Foreseeing from small pieces where a 2-RDM bound needs help: one C–H σ bond and two C–N σ bonds of morpholine with its C5–H14 bond stretched to 1.45 Å

Morpholine (C₄H₉NO, SMILES C1COCCN1, with its heavy atoms numbered from the left), with its C5–H14 bond stretched from 1.09 to 1.45 Å. We keep 6 electrons in 6 localized RHF/6-31G* orbitals, and freeze the other 42. Filled in the mean field: 1 = σ(C5–N), 2 = σ(C1–N), 3 = σ(C5–H14). Empty: 4 = σ*(C5–H14), 5 = σ*(C5–N), 6 = σ*(C1–N).

H = Σ h_pq E_pq + ½ Σ (pq|rs)(E_pq E_rs − δ_qr E_ps), where E_pq = a_p†a_q + b_p†b_q, and a and b annihilate up and down electrons. Our bounds are for this finite model, defined by these rounded integrals, with h_pq = h_qp, (pq|rs) = (qp|rs) = (rs|pq) and all others zero. Repulsion integrals under 15 were replaced by their mean field. All energies are in millihartree.
h11 = −3226, h22 = −2934, h33 = −2265, h44 = −1832, h55 = −2184, h66 = −1845, h12 = −211, h13 = −90, h14 = −18, h15 = 121, h16 = 58, h23 = 80, h24 = 2, h25 = 91, h26 = 330, h34 = −293, h35 = −89, h36 = −16, h45 = −35, h46 = −42, h56 = −32
(11|11) = 759, (11|22) = 471, (11|33) = 360, (11|44) = 392, (11|55) = 674, (11|66) = 446, (22|22) = 755, (22|33) = 219, (22|44) = 235, (22|55) = 450, (22|66) = 671, (33|33) = 576, (33|44) = 556, (33|55) = 381, (33|66) = 212, (44|44) = 581, (44|55) = 418, (44|66) = 225, (55|55) = 660, (55|66) = 430, (66|66) = 658
(12|12) = 23, (14|14) = 15, (15|15) = 167, (16|16) = 19, (25|25) = 20, (26|26) = 166, (34|34) = 160, (35|35) = 17, (45|45) = 24, (56|56) = 19
(11|12) = 26, (11|15) = −47, (11|23) = −18, (11|25) = −30, (11|26) = −117, (11|34) = 103, (11|35) = 29, (11|45) = 15, (22|12) = 27, (22|14) = −15, (22|15) = −116, (22|16) = −29, (22|24) = 38, (22|26) = −51, (22|34) = 43, (22|35) = 15, (22|36) = 17, (33|13) = 17, (33|14) = 24, (33|15) = 71, (33|24) = −20, (33|25) = −15, (33|26) = −31, (33|36) = −17, (44|14) = 19, (44|15) = 85, (44|24) = −21, (44|25) = −17, (44|26) = −33, (44|36) = −17, (55|12) = 16, (55|15) = −20, (55|23) = −15, (55|25) = −22, (55|26) = −116, (55|34) = 116, (55|35) = 20, (55|46) = −17, (66|12) = 16, (66|15) = −114, (66|16) = −21, (66|24) = 33, (66|26) = −19, (66|34) = 39, (66|35) = 15, (66|36) = 17
(12|16) = −17, (12|25) = −17, (12|56) = 16, (14|45) = 16, (15|24) = −16, (15|26) = 57, (15|34) = 40, (16|56) = −17, (25|56) = −17, (26|46) = 16, (35|45) = 18

We want to raise a lower bound on the energy E of the lowest singlet. In a large molecule, trying every condition would be too slow. Can small pieces of it, as in the method of increments, tell us which to add? The variational 2-RDM (two-electron reduced density matrix) lower bound, or bootstrap, is a semidefinite program. Its unknowns are the one- and two-body moments (expectation values), and it minimizes ⟨H⟩ under conditions that the true state meets. The moments that it finds, the minimizer, need not be those of any state. They can be taken real, and averaged over spin rotations. We start with the sum rules ⟨N⟩ = 6, ⟨E_pq N⟩ = 6⟨E_pq⟩ and ⟨S²⟩ = 0, and with ⟨O†O⟩ ≥ 0 for every O that removes two electrons (the P condition), adds two (Q) or moves one (G). At each step we try several further conditions, and keep the cheapest that gains at least nine tenths as much as the best.

For orbital 1, say, α1 = a1†a1, β1 = b1†b1, α1′ = 1 − α1, n1 = E11, m1 = 2 − n1, S1 is its spin, and z1, s1 and d1 project on zero, single and double occupation. A configuration lists the number of electrons in each orbital. The upper bound comes from a trial state, here the lowest singlet eigenvector, at −10666.306. Its main configurations, with their weights rounded down, are 222000 96.0%, 220200 2.1%, 202002 0.66%, 022020 0.64%, 112011 0.18%, 121110 0.11%. Numbers are computed in floating point unless they are called proved. Proved bounds are rounded outwards. Unproved energies and gains can be off by 1 in their last digit, as we round them so that they add up. Working uses the printed numbers, an expectation value given without working uses the unrounded moments, and a 0 may be a small number rounded.

We group each empty orbital with the filled one with which it has the largest exchange integral (pq|pq), which gives {1,5}, {2,6} and {3,4}. A piece is a few of these groups, with the other orbitals frozen at their mean-field occupations. P, Q and G are exact for two electrons or two holes, so the error starts with pairs of groups. We compare them with the lowest singlet of each such piece that has two to four empty orbitals.
piece | filled orbitals | largest integral that excites both | gap
{1,2,5,6} | σ(C5–N) and σ(C1–N) | (15|26) = 57 | 0.561
{1,3,4,5} | σ(C5–N) and σ(C5–H14) | (15|34) = 40 | 0.584
{2,3,4,6} | σ(C1–N) and σ(C5–H14) | none | 0.074
If these errors simply added, the whole bound's would be 1.219.

Step 1. P, Q and G give −10668.596, which leaves a gap of 2.290. We show a few of the moments, rounded, in units of 10⁻⁴. We mostly pick ones that differ a lot from the trial state's, or that a test below depends on.
moment | meaning | trial state | minimizer
d6 | σ*(C1–N) doubly occupied | 70 | 76
m1n5 | holes in σ(C5–N) times electrons in σ*(C5–N) | 302 | 340
m3n6 | holes in σ(C5–H14) times electrons in σ*(C1–N) | 9 | 164
n4n6 | electrons in σ*(C5–H14) times electrons in σ*(C1–N) | 8 | 159
S1·S6 | spin correlation of σ(C5–N) and σ*(C1–N) | 1 | 12
E31² | a pair from σ(C5–N) to σ(C5–H14) | 32 | 101
E51E42 | electrons from σ(C5–N) to σ*(C5–N) and from σ(C1–N) to σ*(C5–H14) | 248 | 533
Against the trial state, the minimizer changes the terms of H that move no electrons by +3.50. Among the others, it saves most on moving two electrons from σ(C5–N) and σ(C1–N) to σ*(C5–H14) and σ*(C5–N) (−0.91), then a pair from σ(C1–N) to σ*(C1–N) (−0.71), then two electrons from σ(C5–N) and σ(C5–H14) to σ*(C5–H14) and σ*(C5–N) (−0.60).
With K = n4 + n5 + n6 electrons excited, ⟨K(K − 1)⟩/⟨K⟩ would be 1 for double excitations alone. It is 1.05 in the trial state and 1.86 in the minimizer, whose excitations come in larger bunches.

To find the numbered tests, we scan thousands of simple inequalities at the minimizer, and pick a few that it breaks, favouring short ones with a large estimated gain.

(1) The spin of σ(C5–N) can couple to σ*(C1–N) only while that holds one electron, and S1·S6 is −¾ in a singlet and ¼ in a triplet. So S1·S6 ≤ ¼ s6.
⟨¼ s6 − S1·S6⟩ = ¼(20) − 12 = −7, which is impossible. The trial state gives 4.1.

Erdahl's T1 condition is ⟨O†O + OO†⟩ ≥ 0 for any sum O of products of three annihilators. The three-body terms cancel.
(2) This tests the amplitude for moving a pair from σ(C5–N) to σ(C1–N) with the T1 operators u = a1b1a5, v = a2b2a5 and w = a3b3a5, writing (u,v) for ⟨u†v + vu†⟩.
(u,u) = ⟨α1β1α5 + α1′β1′α5′⟩ = ⟨½ n5 + z1 − ½ m1n5⟩ = ½(189) + 77 − ½(340) = 1.5
(v,v) = ⟨α2β2α5 + α2′β2′α5′⟩ = ⟨½ n5 + z2 − ½ m2n5⟩ = ½(189) + 75 − ½(108) = 115.5
(w,w) = ⟨α3β3α5 + α3′β3′α5′⟩ = ⟨½ n5 + z3 − ½ m3n5⟩ = ½(189) + 231 − ½(131) = 260
(u,v) = ⟨a2†b2†b1a1⟩ = ⟨½ E21²⟩ = ½(57) = 28.5
(u,w) = ⟨a3†b3†b1a1⟩ = ⟨½ E31²⟩ = ½(101) = 50.5
(v,w) = ⟨a3†b3†b2a2⟩ = ⟨½ E32²⟩ = ½(1) = 0.5
For O = 8u − 2v − w, (O,O) = 64(1.5) + 4(115.5) + 260 − 32(28.5) − 16(50.5) + 4(0.5) = −900, which is impossible. The trial state gives 371.

T2 is like T1, but for products of a creator followed by two annihilators. Braces limit O to some orbitals. Doublet or quartet limits O to that spin. We can ask that a few orbitals have a positive reduced density matrix, with only the electron numbers and spins that the other orbitals can complete. Its higher moments are new unknowns, shared with any other condition on those orbitals.
A condition's cost is its number of Lagrange multipliers: one for an equation or inequality, and r(r + 1)/2 for each spin block with r rows, which makes 2034 for P, Q and G. Its gain is the rise in the bound when we add it and solve again. Its gain in its piece is defined in the same way, for the piece made of its own orbitals, with the conditions kept so far that lie there.
condition | cost | gain in its piece | gain
T1 on {1,3,4,5} | 220 | 0.543 | 0.480
T1 on {2,3,4,6} | 220 | 0.045 | 0.234
quartet T2 on {1,2,5,6} | 300 | 0.500 | 0.464
quartet T2 on {1,3,4,5} | 300 | 0.543 | 0.496
density matrix of {1,2,5,6} | 860 | 0.561 | 0.770
density matrix of {2,3,4,6} | 860 | 0.074 | 0.665
We keep the density matrix of {1,2,5,6}, and the gap falls to 1.520.

Step 2.
moment | meaning | trial state | minimizer
m2n6 | holes in σ(C1–N) times electrons in σ*(C1–N) | 295 | 307
m3n6 | holes in σ(C5–H14) times electrons in σ*(C1–N) | 9 | 209
n4n6 | electrons in σ*(C5–H14) times electrons in σ*(C1–N) | 8 | 209
E53² | a pair from σ(C5–H14) to σ*(C5–N) | −135 | −451
E51E42 | electrons from σ(C5–N) to σ*(C5–N) and from σ(C1–N) to σ*(C5–H14) | 248 | 486
⟨K(K − 1)⟩/⟨K⟩ is 1.65, against 1.05 in the trial state.

The negative eigenvalues of the whole T1 matrix, over spin orbitals, add up to −518 in those units, with most weight on products of the orbitals 145 (16%), 236 (14%), 336 (8%) and 345 (7%). Those of T2 add up to −2230, led by 4†36 (7%), 3†15 (6%), 4†34 (5%) and 1†34 (4%).

(3) An odd number of electrons in σ(C1–N), σ(C5–H14) and σ*(C1–N) leaves a net spin. With Y = m2 + m3 − n6 − 1 and T = S2 + S3 + S6, Y + 2Tz is odd, so its square is at least 1, and averaging over rotations gives 3Y² + 4T² ≥ 3.
⟨Y²⟩ = ⟨1 − m2 − m3 + 3 n6 + 2 z2 + 2 z3 + 2 d6 + 2 m2m3 − 2 m2n6 − 2 m3n6⟩ = 10000 − 168 − 473 + 3(167) + 2(72) + 2(231) + 2(73) + 2(167) − 2(307) − 2(209) = 9914
⟨T²⟩ = ⟨¾ s2 + ¾ s3 + ¾ s6 + 2 S2·S3 + 2 S2·S6 + 2 S3·S6⟩ = ¾(24) + ¾(12) + ¾(21) + 2(1) + 2(−15) + 2(−2) = 10.75
⟨3Y² + 4T² − 3⟩ = 3(9914) + 4(10.75) − 30000 = −215, which is impossible. The trial state gives 24.

T2′ extends T2 by letting each of its two squares add its own single annihilators, on any of the same orbitals, to O.
condition | cost | gain in its piece | gain
T1 on {1,2,5,6} | 220 | 0.000 | 0.000
quartet T2 on {1,2,5,6} | 300 | 0.000 | 0.000
quartet T2 on {2,3,4,6} | 300 | 0.045 | 0.197
density matrix of {1,3,4,5} | 860 | 0.584 | 0.695
density matrix of {2,3,4,6} | 860 | 0.074 | 0.538
T2′ on {1,3,4,5} | 2928 | 0.584 | 0.582
T2′ on {2,3,4,6} | 2928 | 0.074 | 0.243
The last addition has cut the gain of quartet T2 on {1,2,5,6} from 0.464 to 0.000. We keep the density matrix of {1,3,4,5}, and the gap falls to 0.825.

Step 3.
moment | meaning | trial state | minimizer
d4 | σ*(C5–H14) doubly occupied | 227 | 229
m2m3 | holes in σ(C1–N) times holes in σ(C5–H14) | 9 | 203
n4n6 | electrons in σ*(C5–H14) times electrons in σ*(C1–N) | 8 | 203
S2·S4 | spin correlation of σ(C1–N) and σ*(C5–H14) | −1 | −11
E51E42 | electrons from σ(C5–N) to σ*(C5–N) and from σ(C1–N) to σ*(C5–H14) | 248 | 442
⟨K(K − 1)⟩/⟨K⟩ is 1.55, against 1.05 in the trial state.

(4) The spin of σ*(C5–H14) can't pair fully with σ(C1–N) and σ(C5–H14) at once. They have spin j ≤ 1, and its product with a spin ½ is at least −(j + 1)/2. So S4·(S2 + S3) ≥ −s4.
⟨s4 + S2·S4 + S3·S4⟩ = 14 + (−11) + (−9) = −6, which is impossible. The trial state gives 4.1.

condition | cost | gain in its piece | gain
quartet T2 on {1,2,5,6} | 300 | 0.000 | 0.000
density matrix of {2,3,4,6} | 860 | 0.074 | 0.429
T2′ on {1,3,4,5} | 2928 | 0.000 | 0.000
T2′ on {2,3,4,6} | 2928 | 0.074 | 0.206
We keep the density matrix of {2,3,4,6}, and the gap falls to 0.396.

In one more step we solve with 6 conditions, but find none that narrows the gap, so we stop.

At three of the three steps, a condition with the largest gain in its piece also gained most in the whole. But at two of those steps it shared that largest gain with one that did worse in the whole. These three additions cost 2580. Leaving out each addition in turn would lose 0.644, 0.586 and 0.429. For comparison, P, Q and G would leave 0.562 with all of T1 at a cost of 2695, or 0.048 with all of T2′ at a cost of 30201.

For the conditions that we kept, the Lagrange multipliers write H as a constant plus terms with nonnegative expectation values (a sum-of-squares certificate, too long to print). Rounding them and the trial state, checking in exact arithmetic and rounding the result outwards proves −10666.703 ≤ E ≤ −10666.305.
Evaluating the certificate in the trial state shows where the remaining gap is, rounded so as to add up: 0.018 in P, 0.041 in Q, 0.223 in G, 0.052 in the density matrix of {1,2,5,6}, 0.026 in the density matrix of {1,3,4,5} and 0.036 in the density matrix of {2,3,4,6}.